One electron on the bare nuclei of C₄H₃FO (SMILES Fc1ccco1)

The 9 nuclei of C₄H₃FO are fixed by this idealized Z-matrix, in bohr and degrees:
F1
C2 F1 2.55
C3 C2 2.6 F1 125
C4 C3 2.7 C2 106 F1 180
C5 C4 2.6 C3 106 C2 0
O6 C5 2.55 C4 111 C3 0
H7 C3 2.05 C2 126 F1 0
H8 C4 2.05 C3 128 C2 180
H9 C5 2.05 C4 134 C3 180
One nonrelativistic electron in ℝ³ has H = −½Δ − Σ Zᵢ/rᵢ in atomic units. We enclose the deepest levels of this ion, C₄H₃FO⁴³⁺.

Bounds are rounded outwards (lower ones down, upper ones up). Percentages come from the printed numbers.

Near a nucleus Z, the other 8 attract by Φ + U₁ + U₂ + …, where the multipole Uₗ has the angular mean square (Mₗrˡ)²/(2l+1), so M₁ is the field. Its 1s level should be near e = −Z²/2 − Φ. Distances are shown rounded, but all sums use them unrounded.
F1: Φ = 6/2.55 + 6/4.57 + 6/6.71 + 6/6.60 + 8/4.56 + 1/5.29 + 1/8.64 + 1/8.36 ≈ 7.648, so e ≈ −48.148. The fields, 0.92 from C2, 0.38 from O6, 0.29 from C3, 0.14 from C5 and 4 more, combine to M₁ = 1.83; M₂ = 0.504 and M₃ = 0.161.
C2: Φ = 9/2.55 + 6/2.6 + 6/4.23 + 6/4.13 + 8/2.60 + 1/4.15 + 1/6.23 + 1/6.02 ≈ 12.352, so e ≈ −30.352. The fields, 1.4 from F1, 1.2 from O6, 0.89 from C3, 0.35 from C5 and 4 more, combine to M₁ = 0.553; M₂ = 0.841 and M₃ = 0.387.
C3: Φ = 9/4.57 + 6/2.6 + 6/2.7 + 6/4.23 + 8/4.26 + 1/2.05 + 1/4.28 + 1/6.27 ≈ 10.675, so e ≈ −28.675. The fields, 0.89 from C2, 0.82 from C4, 0.44 from O6, 0.43 from F1 and 4 more, combine to M₁ = 1.70; M₂ = 0.532 and M₃ = 0.230.
C4: Φ = 9/6.71 + 6/4.23 + 6/2.7 + 6/2.6 + 8/4.24 + 1/4.28 + 1/2.05 + 1/4.29 ≈ 10.128, so e ≈ −28.128. The fields, 0.89 from C5, 0.82 from C3, 0.44 from O6, 0.33 from C2 and 4 more, combine to M₁ = 1.75; M₂ = 0.507 and M₃ = 0.224.
C5: Φ = 9/6.60 + 6/4.13 + 6/4.23 + 6/2.6 + 8/2.55 + 1/6.23 + 1/4.15 + 1/2.05 ≈ 10.567, so e ≈ −28.567. The fields, 1.2 from O6, 0.89 from C4, 0.35 from C2, 0.33 from C3 and 4 more, combine to M₁ = 1.87; M₂ = 0.587 and M₃ = 0.292.
O6: Φ = 9/4.56 + 6/2.60 + 6/4.26 + 6/4.24 + 6/2.55 + 1/6.24 + 1/6.21 + 1/3.89 ≈ 10.034, so e ≈ −42.034. The fields, 0.92 from C5, 0.89 from C2, 0.43 from F1, 0.33 from C4 and 4 more, combine to M₁ = 1.86; M₂ = 0.514 and M₃ = 0.232.

Cutting space into disjoint balls and their exterior, with Neumann conditions, lowers every level. For a nucleus alone in a ball of radius d, the slopes of hydrogen's regular s and p solutions at Zd give floors, in units of Z²: F (d = 1.2) has its first two levels above −0.501×81 and −0.136×81; O (d = 0.7) has its first two levels above −0.503×64 and −0.181×64; C (d = 0.8) has its first two levels above −0.509×36 and −0.193×36; H (d = 0.6) has no level under −2.557. In C2's ball the others attract by at most Σ Z/(distance − 0.8) ≈ 9/1.75 + 6/1.8 + 6/3.43 + 6/3.33 + 8/1.80 + 1/3.35 + 1/5.43 + 1/5.22, which rounds up to 17.2. The exterior's potential is harmonic, so it is lowest on some ball's surface. For each ball, here are that attraction, the floors under its first two levels, and the floor under the potential on its surface.
ball | others | first | second | surface
F1 | 11.4 | −52.0 | −22.5 | −18.9
C2 | 17.2 | −35.6 | −24.2 | −24.7
C3, C5 | 14.3 | −32.7 | −21.3 | −21.8
C4 | 13.5 | −31.9 | −20.5 | −21.0
O6 | 12.8 | −45.0 | −24.4 | −24.3
H7 (the worst H) | 12.3 | −14.9 | – | −14.0
So at most 6 levels lie under ρ = −24.7, set by C2's surface, and the ground energy is at least −52, against −968 for the united atom.

With that count, Temple's lower bound lies about σ²/(−24.7 − e) under the energy of a trial function with variance σ². A plain 1s has σ² ≈ M₁²/Z² + 9M₂²/2Z⁴ + 45M₃²/Z⁶. The factor 1 + Σ Uₗ(1/(lZ²) + r/((l+1)Z)), over l ≤ L, cancels those multipoles and gains about 9M₁²/4Z⁴ + 15M₂²/2Z⁶ + 525M₃²/8Z⁸.
F1: σ² ≈ 1.83²/81 + 0.504²/1458 + 0.161²/11810 ≈ 0.042, and with every remainder bounded it is at most 0.042, costing 0.042/23.4 = 0.0018. Polarizing gains 0.0011 + 3.6×10⁻⁶ + 4.0×10⁻⁸, and leaves σ² ≤ 0.00025, 1.4×10⁻⁵, 1.1×10⁻⁵ for L = 1, 2, 3.
C2: σ² ≈ 0.553²/36 + 0.841²/288 + 0.387²/1037 ≈ 0.011, and with every remainder bounded it is at most 0.012, costing 0.012/5.65 = 0.0021. Polarizing gains 0.00053 + 0.00011 + 5.9×10⁻⁶, and leaves σ² ≤ 0.0028, 0.00019, 2.5×10⁻⁵ for L = 1, 2, 3.
C3: σ² ≈ 1.70²/36 + 0.532²/288 + 0.230²/1037 ≈ 0.081, and with every remainder bounded it is at most 0.083, costing 0.083/3.98 = 0.021. Polarizing gains 0.0050 + 4.5×10⁻⁵ + 2.1×10⁻⁶, and leaves σ² ≤ 0.0016, 0.00030, 0.00023 for L = 1, 2, 3.
C4: σ² ≈ 1.75²/36 + 0.507²/288 + 0.224²/1037 ≈ 0.086, and with every remainder bounded it is at most 0.086, costing 0.086/3.43 = 0.025. Polarizing gains 0.0053 + 4.1×10⁻⁵ + 2.0×10⁻⁶, and leaves σ² ≤ 0.0016, 0.00030, 0.00025 for L = 1, 2, 3.
C5: σ² ≈ 1.87²/36 + 0.587²/288 + 0.292²/1037 ≈ 0.098, and with every remainder bounded it is at most 0.100, costing 0.100/3.87 = 0.026. Polarizing gains 0.0061 + 5.5×10⁻⁵ + 3.3×10⁻⁶, and leaves σ² ≤ 0.0021, 0.00045, 0.00034 for L = 1, 2, 3.
O6: σ² ≈ 1.86²/64 + 0.514²/910 + 0.232²/5825 ≈ 0.054, and with every remainder bounded it is at most 0.055, costing 0.055/17.3 = 0.0032. Polarizing gains 0.0019 + 7.6×10⁻⁶ + 2.1×10⁻⁷, and leaves σ² ≤ 0.00036, 4.0×10⁻⁵, 2.8×10⁻⁵ for L = 1, 2, 3.

Lehmann's method treats the 6 functions together: if (H−λ)(H−ρ) is negative on the span of m of them, m levels lie between λ and ρ. Terms between sites are bounded by Cauchy–Schwarz. This and Ritz's upper bounds take 0.7 s of interval arithmetic. The table has each level's enclosure without polarization, its widths before rounding as L grows, and the best enclosure.
level | near | L=0 | widths at L=1, 2, 3 | best | width/Φ
1 | F1 | [−48.1497, −48.1478] | 1×10⁻⁵, 5×10⁻⁷, 4×10⁻⁷ | [−48.1489915, −48.1489911] | 5×10⁻⁶%
2 | O6 | [−42.0373, −42.0340] | 2×10⁻⁵, 2×10⁻⁶, 1×10⁻⁶ | [−42.035983, −42.035981] | 2×10⁻⁵%
3 | C2 | [−30.3545, −30.3524] | 0.0005, 3×10⁻⁵, 5×10⁻⁶ | [−30.353095, −30.353089] | 5×10⁻⁵%
4 | C3 | [−28.696, −28.674] | 0.0004, 7×10⁻⁵, 5×10⁻⁵ | [−28.68005, −28.67999] | 0.0006%
5 | C5 | [−28.594, −28.567] | 0.0005, 0.0001, 8×10⁻⁵ | [−28.57371, −28.57362] | 0.0009%
6 | C4 | [−28.154, −28.127] | 0.0005, 8×10⁻⁵, 7×10⁻⁵ | [−28.13335, −28.13327] | 0.0008%

The C levels spread over at least 2.21, from C2 up to C4. To more digits C5's e is in [−28.5674503, −28.5674502], so level 5 lies between 0.00616 and 0.00626 below it. The balls' −52 was 8.0% too low.